Barta and Temple with polynomials for a Coulomb-plus-quadratic potential in a ball

(a) A particle in the unit ball, with ψ = 0 on the boundary, has H = −∇² + V with V = 2r² − 3/r (ħ²/2m = 1). E₀ is its lowest energy. Enclose E₀.
(b) As in (a), with V = 4r² − 3/r.
(c) As in (a), with V = 30r² − 3/r.

Bounds are rounded outwards (lower ones down, upper ones up), the second level without V is rounded down, and energy variances are rounded up. Gaps and percentages come from the rounded numbers as printed.

(a) The ground state has no node, so work among radial states. Here ∇²ψ = ψ″ + 2ψ′/r, with weight r².

If ψ > 0 inside, Barta's inequality gives E₀ ≥ inf U, where U = Hψ/ψ.

For ψ = (1 − r)(1 − r/2) = 1 − 3r/2 + r²/2, Hψ = 3/2 − 3r/2 + 2r² − 3r³ + r⁴, and
  (2 − r)(U − 3/2) = 3r/2 + 4r² − 2r³ = r²(4 − 2r) + 3r/2 ≥ 0
so E₀ ≥ 3/2 = 1.5.

For ψ = (1 − r)(1 − 2r/3 + r²/8) = 1 − 5r/3 + 19r²/24 − r³/8, Hψ = 1/(3r) + 1/4 − 7r/8 + 19r²/8 − 10r³/3 + 19r⁴/12 − r⁵/4, and
  r(1 − r)(24 − 16r + 3r²)(U − 41/20) = 8 − 216r/5 + 61r² + 361r³/20 − 1477r⁴/20 + 38r⁵ − 6r⁶ = (r − 2/5)²[(1 − r)[6r(r − 34/15)² + (5432/125 − 3509r/300)] + 687/125] + (524/3125 − 457r/3125) ≥ 0
so E₀ ≥ 41/20 = 2.05.

Without V the second level of this sector is 4π² > 39. As for hydrogen, −(1/4)∇² − 3/r ≥ −(3/2)²/(1/4) = −9, which leaves 3/4 of the kinetic energy. As
  V + 3/r = 2r² ≥ 0
H's second level is E₁ ≥ 117/4 − 9 > 20 = ρ. If E₁ ≥ ρ, then (H − E₀)(H − ρ) ≥ 0, so a state of mean energy η < ρ and variance σ² gives Temple's bounds η − σ²/(ρ − η) ≤ E₀ ≤ η.

For ψ = 1 − 3r/2 + r²/2, (H − 2)ψ = −1/2 + 3r/2 + r² − 3r³ + r⁴. Averaging over the normalized measure, ⟨rⁿ⟩ = 3/(n + 3). Then
  ‖ψ‖² = ⟨1 − 3r + 13r²/4 − 3r³/2 + r⁴/4⟩ = 1 − 9/4 + 39/20 − 3/4 + 3/28 = 2/35
  (ψ, (H − 2)ψ) = ⟨−1/2 + 9r/4 − 3r²/2 − 15r³/4 + 6r⁴ − 3r⁵ + r⁶/2⟩ = −1/2 + 27/16 − 9/10 − 15/8 + 18/7 − 9/8 + 1/6 = 43/1680
  ‖(H − 2)ψ‖² = ⟨1/4 − 3r/2 + 5r²/4 + 6r³ − 9r⁴ − 3r⁵ + 11r⁶ − 6r⁷ + r⁸⟩ = 1/4 − 9/8 + 3/4 + 3 − 27/7 − 9/8 + 11/3 − 9/5 + 3/11 = 149/4620
so η = 2 + (43/1680)/(2/35) = 235/96 and σ² = (149/4620)/(2/35) − (43/96)² < 0.364. Thus E₀ ≥ 235/96 − 0.364/(20 − 235/96) > 2.4271.

So 2.4271 ≤ E₀ ≤ 2.4480, a gap of 0.20% of the kinetic energy (10.7). Numerically (uncertified) E₀ ≈ 2.43526. On the same scale the lower bounds 1.5000, 2.0500 and 2.4271 miss it by 8.7%, 3.6% and 0.076%, and the upper by 0.12%.

(b) For ψ = (1 − r)(1 − r/2) = 1 − 3r/2 + r²/2, Hψ = 3/2 − 3r/2 + 4r² − 6r³ + 2r⁴, and
  (2 − r)(U − 3/2) = 3r/2 + 8r² − 4r³ = r²(8 − 4r) + 3r/2 ≥ 0
so E₀ ≥ 3/2 = 1.5.

For ψ = (1 − r)(1 − 4r/5 + r²/5) = 1 − 9r/5 + r² − r³/5, Hψ = 3/(5r) − 3/5 − 3r/5 + 23r²/5 − 36r³/5 + 4r⁴ − 4r⁵/5, and
  r(5 − 4r + r²)(U − 7/3) = 3 − 35r/3 + 19r²/3 + 53r³/3 − 16r⁴ + 4r⁵ = (r − 1/2)²[4r(r − 3/2)² + (6 − 13r/3)] + 8(r − 41/96)² + 47/1152 ≥ 0
so E₀ ≥ 7/3 > 2.3333.

As for hydrogen, −(1/4)∇² − 3/r ≥ −(3/2)²/(1/4) = −9, which leaves 3/4 of the kinetic energy. As
  V + 3/r = 4r² ≥ 0
H's second level is E₁ ≥ 117/4 − 9 > 20 = ρ.

For ψ = 1 − 8r/5 + 3r²/5, (H − 3)ψ = 1/(5r) − 9/5 + 3r + 11r²/5 − 32r³/5 + 12r⁴/5. Averaging over the normalized measure, ⟨rⁿ⟩ = 3/(n + 3). Then
  ‖ψ‖² = ⟨1 − 16r/5 + 94r²/25 − 48r³/25 + 9r⁴/25⟩ = 1 − 12/5 + 282/125 − 24/25 + 27/175 = 44/875
  (ψ, (H − 3)ψ) = ⟨1/(5r) − 53/25 + 6r − 92r²/25 − 203r³/25 + 349r⁴/25 − 192r⁵/25 + 36r⁶/25⟩ = 3/10 − 53/25 + 9/2 − 276/125 − 203/50 + 1047/175 − 72/25 + 12/25 = −9/1750
  ‖(H − 3)ψ‖² = ⟨1/(25r²) − 18/(25r) + 111/25 − 248r/25 − 37r²/25 + 186r³/5 − 211r⁴/5 − 344r⁵/25 + 1288r⁶/25 − 768r⁷/25 + 144r⁸/25⟩ = 3/25 − 27/25 + 111/25 − 186/25 − 111/125 + 93/5 − 633/35 − 129/25 + 1288/75 − 1152/125 + 432/275 = 997/28875
so η = 3 + (−9/1750)/(44/875) = 255/88 and σ² = (997/28875)/(44/875) − (9/88)² < 0.677. Thus E₀ ≥ 255/88 − 0.677/(20 − 255/88) > 2.8581.

So 2.8581 ≤ E₀ ≤ 2.8978, a gap of 0.37% of the kinetic energy (10.8). Numerically (uncertified) E₀ ≈ 2.89543. On the same scale the lower bounds 1.5000, 2.3333 and 2.8581 miss it by 13%, 5.2% and 0.35%, and the upper by 0.022%.

(c) For ψ = (1 − r)(1 − r/2) = 1 − 3r/2 + r²/2, Hψ = 3/2 − 3r/2 + 30r² − 45r³ + 15r⁴, and
  (2 − r)(U − 3/2) = 3r/2 + 60r² − 30r³ = r²(60 − 30r) + 3r/2 ≥ 0
so E₀ ≥ 3/2 = 1.5.

For ψ = (1 − r)(1 − 5r/4 + r²/2) = 1 − 9r/4 + 7r²/4 − r³/2, Hψ = 3/(2r) − 15/4 + 3r/4 + 63r²/2 − 135r³/2 + 105r⁴/2 − 15r⁵, and
  r(4 − 5r + 2r²)(U − 203/34) = 6 − 559r/17 + 811r²/34 + 1837r³/17 − 150r⁴ + 60r⁵ = (r − 1/3)²[60r(r − 11/12)² + (54 − 4561r/204)] + 239r²/306 ≥ 0
so E₀ ≥ 203/34 > 5.97.

As for hydrogen, −(1/4)∇² − 3/r ≥ −(3/2)²/(1/4) = −9, which leaves 3/4 of the kinetic energy. As
  V + 3/r = 30r² ≥ 0
H's second level is E₁ ≥ 117/4 − 9 > 20 = ρ.

For ψ = 1 − 5r/3 + 2r²/3, (H − 9)ψ = 1/(3r) − 8 + 13r + 24r² − 50r³ + 20r⁴. Averaging over the normalized measure, ⟨rⁿ⟩ = 3/(n + 3). Then
  ‖ψ‖² = ⟨1 − 10r/3 + 37r²/9 − 20r³/9 + 4r⁴/9⟩ = 1 − 5/2 + 37/15 − 10/9 + 4/21 = 29/630
  (ψ, (H − 9)ψ) = ⟨1/(3r) − 77/9 + 239r/9 − 3r² − 244r³/3 + 358r⁴/3 − 200r⁵/3 + 40r⁶/3⟩ = 1/2 − 77/9 + 239/12 − 9/5 − 122/3 + 358/7 − 25 + 40/9 = −23/1260
  ‖(H − 9)ψ‖² = ⟨1/(9r²) − 16/(3r) + 218/3 − 192r − 745r²/3 + 4312r³/3 − 1044r⁴ − 1880r⁵ + 3460r⁶ − 2000r⁷ + 400r⁸⟩ = 1/3 − 8 + 218/3 − 144 − 149 + 2156/3 − 3132/7 − 705 + 3460/3 − 600 + 1200/11 = 51/77
so η = 9 + (−23/1260)/(29/630) = 499/58 and σ² = (51/77)/(29/630) − (23/58)² < 14.3. Thus E₀ ≥ 499/58 − 14.3/(20 − 499/58) > 7.34.

So 7.34 ≤ E₀ ≤ 8.61, a gap of 10% of the kinetic energy (12.7). Numerically (uncertified) E₀ ≈ 8.203. On the same scale the lower bounds 1.50, 5.97 and 7.34 miss it by 53%, 18% and 6.8%, and the upper by 3.2%.